The order of levels in a Coulomb potential with a 1/r⁶ core in three dimensions

(a) A particle in three dimensions has H = −∇² + V with V = 1/r⁶ − 4/r (ħ²/2m = 1). Let E(n, ℓ) be the level with n radial nodes and angular momentum ℓ ≥ 0. Place E(1, 0) among the nodeless levels E(0, ℓ).
(b) As in (a), with V = 1/r⁶ − 12/r.

Bounds are rounded outwards (lower ones down, upper ones up). Percentages come from the rounded numbers as printed.

(a) Sector ℓ = 0. Here ∇²ψ = ψ″ + 2ψ′/r, with weight r². The Kratzer potential V₀ = 21/(16r²) − 77/(16r) has levels eₙ = −5929/(64(4n + 7)²). Since
  r⁶(V − V₀) = 13r⁵/16 − 21r⁴/16 + 1 = (r − 4/3)²(13r³/16 + 41r²/48 + 5r/6 + 9/16) + 61r²/432 + r/54 ≥ 0
min–max gives E(1, 0) ≥ −49/64.

Take φ = r^(5/2) e^(−r) and the orthogonal χ = (r − 4)φ. Matrix elements are taken as (g, Hh) = ∫(g′h′ + Vgh). Averaging over the normalized φ², ⟨rⁿ⁺¹⟩/⟨rⁿ⟩ = (n + 8)/2, so ⟨1/r⁶⟩ = 4/315, ⟨1/r⁵⟩ = 4/315, ⟨1/r⁴⟩ = 2/105, ⟨1/r²⟩ = 2/21, ⟨1/r⟩ = 2/7, ⟨r⟩ = 4 and ⟨r²⟩ = 18. Then
  (φ, Hφ) = ⟨1 − 9/r + 25/(4r²) + 1/r⁶⟩ = 1 − 18/7 + 25/42 + 4/315 = −607/630
  (φ, Hχ) = ⟨r − 14 + 179/(4r) − 25/r² + 1/r⁵ − 4/r⁶⟩ = 4 − 14 + 179/14 − 50/21 + 4/315 − 16/315 = 11/30
  (χ, Hχ) = ⟨r² − 19r + 433/4 − 214/r + 100/r² + 1/r⁴ − 8/r⁵ + 16/r⁶⟩ = 18 − 76 + 433/4 − 428/7 + 200/21 + 2/105 − 32/315 + 64/315 = −1573/1260
  ‖χ‖² = ⟨r² − 8r + 16⟩ = 18 − 32 + 16 = 2
The Ritz values solve (E + 607/630)(E + 1573/2520) = 121/1800, so E(0, 0) ≤ −4001/5040 − √((19/112)² + 121/1800) < −1.103 and E(1, 0) ≤ −4001/5040 + √((19/112)² + 121/1800) < −0.484.

Sector ℓ = 1, where ψ = rf(r) times a harmonic and the weight is r⁴. Take f = φ = r² e^(−3r/2), so that f′/φ = 2/r − 3/2. Averaging over the normalized φ², ⟨rⁿ⁺¹⟩/⟨rⁿ⟩ = (n + 9)/3, so ⟨1/r⁶⟩ = 81/2240, ⟨1/r²⟩ = 9/56 and ⟨1/r⟩ = 3/8. Then
  kinetic = ⟨9/4 − 6/r + 4/r²⟩ = 9/4 − 9/4 + 9/14 = 9/14
  potential = ⟨−4/r + 1/r⁶⟩ = −3/2 + 81/2240 = −3279/2240
and E(0, 1) ≤ 9/14 − 3279/2240 = −1839/2240 < −0.820.

Sector ℓ = 2, where ψ = r²f(r) times a harmonic and the weight is r⁶. Here H ≥ inf U with U = V + div W − W² and div W = W′ + 6W/r. For W = 2/3,
  div W = 4/r and W² = 4/9
  U = 1/r⁶ − 4/9
  r⁶(U + 4/9) = 1 ≥ 0
so E(0, 2) ≥ −4/9 > −0.445.

So E(0, 1) < E(1, 0) < E(0, 2), with −0.766 ≤ E(1, 0) ≤ −0.484, a width of 36% of its numerical height above E(0, 0). Numerically (uncertified), E(1, 0) ≈ −0.5242, E(0, 0) ≈ −1.3047, E(0, 1) ≈ −0.8520 and E(0, 2) ≈ −0.4414.

(b) Sector ℓ = 0. Here ∇²ψ = ψ″ + 2ψ′/r, with weight r². The Kratzer potential V₀ = 15/(4r²) − 15/r has levels eₙ = −225/(2n + 5)². Since
  r⁶(V − V₀) = 3r⁵ − 15r⁴/4 + 1 = (r − 1)²(3r³ + 9r²/4 + 3r/2 + 3/4) + 1/4 ≥ 0
min–max gives E(1, 0) ≥ −225/49.

Take φ = r⁴ e^(−5r/2) and the orthogonal χ = (r − 11/5)φ. Averaging over the normalized φ², ⟨rⁿ⁺¹⟩/⟨rⁿ⟩ = (n + 11)/5, so ⟨1/r⁶⟩ = 625/6048, ⟨1/r⁵⟩ = 625/6048, ⟨1/r⁴⟩ = 125/1008, ⟨1/r²⟩ = 5/18, ⟨1/r⟩ = 1/2, ⟨r⟩ = 11/5 and ⟨r²⟩ = 132/25. Then
  (φ, Hφ) = ⟨25/4 − 32/r + 16/r² + 1/r⁶⟩ = 25/4 − 16 + 40/9 + 625/6048 = −31463/6048
  (φ, Hχ) = ⟨25r/4 − 193/4 + 452/(5r) − 176/(5r²) + 1/r⁵ − 11/(5r⁶)⟩ = 55/4 − 193/4 + 226/5 − 88/9 + 625/6048 − 1375/6048 = 447/560
  (χ, Hχ) = ⟨25r²/4 − 129r/2 + 4141/20 − 6072/(25r) + 1936/(25r²) + 1/r⁴ − 22/(5r⁵) + 121/(25r⁶)⟩ = 33 − 1419/10 + 4141/20 − 3036/25 + 968/45 + 125/1008 − 1375/3024 + 3025/6048 = −243343/151200
  ‖χ‖² = ⟨r² − 22r/5 + 121/25⟩ = 132/25 − 242/25 + 121/25 = 11/25
The Ritz values solve (E + 31463/6048)(E + 243343/66528) = 199809/137984, so E(0, 0) ≤ −147359/33264 − √((17125/22176)² + 199809/137984) < −5.85 and E(1, 0) ≤ −147359/33264 + √((17125/22176)² + 199809/137984) < −3.00.

Sector ℓ = 1, where ψ = rf(r) times a harmonic and the weight is r⁴. Take f = φ = r⁴ e^(−4r), so that f′/φ = 4/r − 4. Averaging over the normalized φ², ⟨rⁿ⁺¹⟩/⟨rⁿ⟩ = (n + 13)/8, so ⟨1/r⁶⟩ = 4096/10395, ⟨1/r²⟩ = 16/33 and ⟨1/r⟩ = 2/3. Then
  kinetic = ⟨16 − 32/r + 16/r²⟩ = 16 − 64/3 + 256/33 = 80/33
  potential = ⟨−12/r + 1/r⁶⟩ = −8 + 4096/10395 = −79064/10395
and E(0, 1) ≤ 80/33 − 79064/10395 < −5.18.

Sector ℓ = 3, where ψ = r³f(r) times a harmonic and the weight is r⁸. Here H ≥ inf U with U = V + div W − W² and div W = W′ + 8W/r. For W = 3/2,
  div W = 12/r and W² = 9/4
  U = 1/r⁶ − 9/4
  r⁶(U + 9/4) = 1 ≥ 0
so E(0, 3) ≥ −9/4 = −2.25.

So E(0, 1) < E(1, 0) < E(0, 3), with −4.60 ≤ E(1, 0) ≤ −3.00, a width of 48% of its numerical height above E(0, 0). These bounds don't place E(0, 2). Numerically (uncertified), E(1, 0) ≈ −3.169, E(0, 0) ≈ −6.519, E(0, 1) ≈ −5.326, E(0, 2) ≈ −3.603 and E(0, 3) ≈ −2.226.